The ground-state spin of Fe₈ as a pair of butterflies linked at the bodies

All 8 sites are Fe³⁺ (s = 5/2). H = Σ J Sᵢ·Sⱼ over 12 bonds (model values, cm⁻¹):
J = 50 on 1–3, 1–4, 2–3, 2–4, 5–7, 5–8, 6–7, 6–8
J = 20 on 1–2, 5–6
J = 10 on 1–5, 2–6
Without diagonalizing, which total spin from 0 to 20 has the least energy E(S)? M is the total Sᶻ.

Bounds are rounded outwards (lower ones down, upper ones up). Differences and the percentage come from the printed bounds.

Lieb–Mattis fails on the loop 1–2–3–1, with its 3 antiferromagnetic bonds. A best collinear state turns 3, 4, 5, 6 down and frustrates 1–2, 5–6, for an energy −2875 + 2×250 = −2375 and |M| = 0.

S(A) sums the spins on the sites A, and a ⊗ b → c gives the sizes of two spins and of their sum. In a coupled state Sᵢ acts as gᵢS(A) (projection theorem), with g = 1 at first. Joining A to B adds the energy K times the product S(A)·S(B), where K = Σ J gᵢgⱼ over the bonds between them:
  Align S(1,2) to 5: g = 1/2, inner bonds 20×6.25 = 125.
  Align S(3,4) to 5: g = 1/2.
  Align S(5,6) to 5: g = 1/2, inner bonds 20×6.25 = 125.
  Align S(7,8) to 5: g = 1/2.
  S(5,6) with S(7,8), 5 ⊗ 5 → 0: product (0 − 30 − 30)/2 = −30, K = 4×50×(1/2)×(1/2) = 50, energy −1500.
  S(1,2) with S(3,4), 5 ⊗ 5 → 0: product (0 − 30 − 30)/2 = −30, K = 4×50×(1/2)×(1/2) = 50, energy −1500.
So min E ≤ 2×125 − 2×1500 = −2750, with S = 0. A matrix-product state certifies E(0) ≤ −2806.3. Any sector with a lower bound above that is out.

Split H − 135M into solvable pieces, whose minima add up to a lower bound. M′ is a piece's own M:
  4 S₁·S(3,4) − 14M′ is least at 5/2 ⊗ 5 → 5/2: 4×(−15) − 14×(5/2) = −95; likewise S₂·S(3,4), S₅·S(7,8) and S₆·S(7,8)
  5 S₁·S(3,4,5) is least at 5/2 ⊗ 15/2 → 5: 5×(−21.25) = −106.25; likewise S₂·S(3,4,6), S₅·S(1,7,8) and S₆·S(2,7,8)
  5 S(1,2,3)² − 14M′ is least at spin 1/2: 5×0.75 − 14×(1/2) = −3.25; likewise S(1,2,4)², S(5,6,7)² and S(5,6,8)²
  31 S(1,2)·S(3,4) − 93M′ is least at 5 ⊗ 5 → 2: 31×(−27) − 93×2 = −1023; likewise S(5,6)·S(7,8)
Bonds in several pieces get their full J: 2×10 = 20 on 1–2; 31 + 10 + 5 + 4 = 50 on 1–3; 2×5 = 10 on 1–5 (and bonds equivalent by symmetry). The pieces' fields total 93 + 3×14 = 135 on every site. Subtract the squares' s(s+1) terms, 525. The sum is −4×95 − 4×106.25 − 4×3.25 − 2×1023 − 525 = −3389, so at M = S, E(S) ≥ −3389 + 135S. That reaches −2806.3 at S ≈ 4.32, and excludes S ≥ 5.

A moment bound minimizes ⟨H⟩ requiring only ⟨O†O⟩ ≥ 0 for spin polynomials O of a given degree (at degree 3, scalars and vectors on connected sites), and that S² acts as S(S+1) in the moments used. Optimality adds two facts about a sector's lowest state: ⟨[H, Sᵢ·Sⱼ×Sₖ]⟩ = 0, and ⟨[O, [H, O]]⟩ ≥ 0 for O = Σ c Sᵢ·Sⱼ. Certified bounds on E(S) (costs are for S = 0), with a dash where one wasn't run:
S | multiplets | degree 1 (7 moments, <0.1 s) ≥ | degree 2 (67, <0.1 s) ≥ | + optimality (67, 0.1 s) ≥ | + degree 3 (258, 0.9 s) ≥ | trial ≤
0 | 2666 | −3325.1 | −2811.2 | −2810.5 | −2806.7 | −2806.3
1 | 7700 | −3300.0 | −2784.2 | −2784.1 | −2778.4 | −2777.0
2 | 11,900 | −3249.4 | −2729.1 | – | – | –
3 | 14,875 | −3172.7 | −2646.0 | – | – | –
4 | 16,429 | −3069.7 | −2535.2 | – | – | –
The spins not listed are already excluded.

Degree 1 removes none; degree 2 removes S = 1 to 4. E(0) is enclosed to 0.4 cm⁻¹ (0.014% of 2806.3). So the ground state has S = 0, as the collinear state suggests. The lowest level of another spin lies between −2778.4 + 2806.3 = 27.9 and −2777 + 2806.7 = 29.7 cm⁻¹ higher.

Uncertified, symmetrized ⟨Sᵢ·Sⱼ⟩ at S = 0 in the last relaxation (trial state in brackets), for one bond of each symmetry class: 6.24 (6.24) on 1–2, −7.41 (−7.41) on 1–3, −4.53 (−4.52) on 1–5.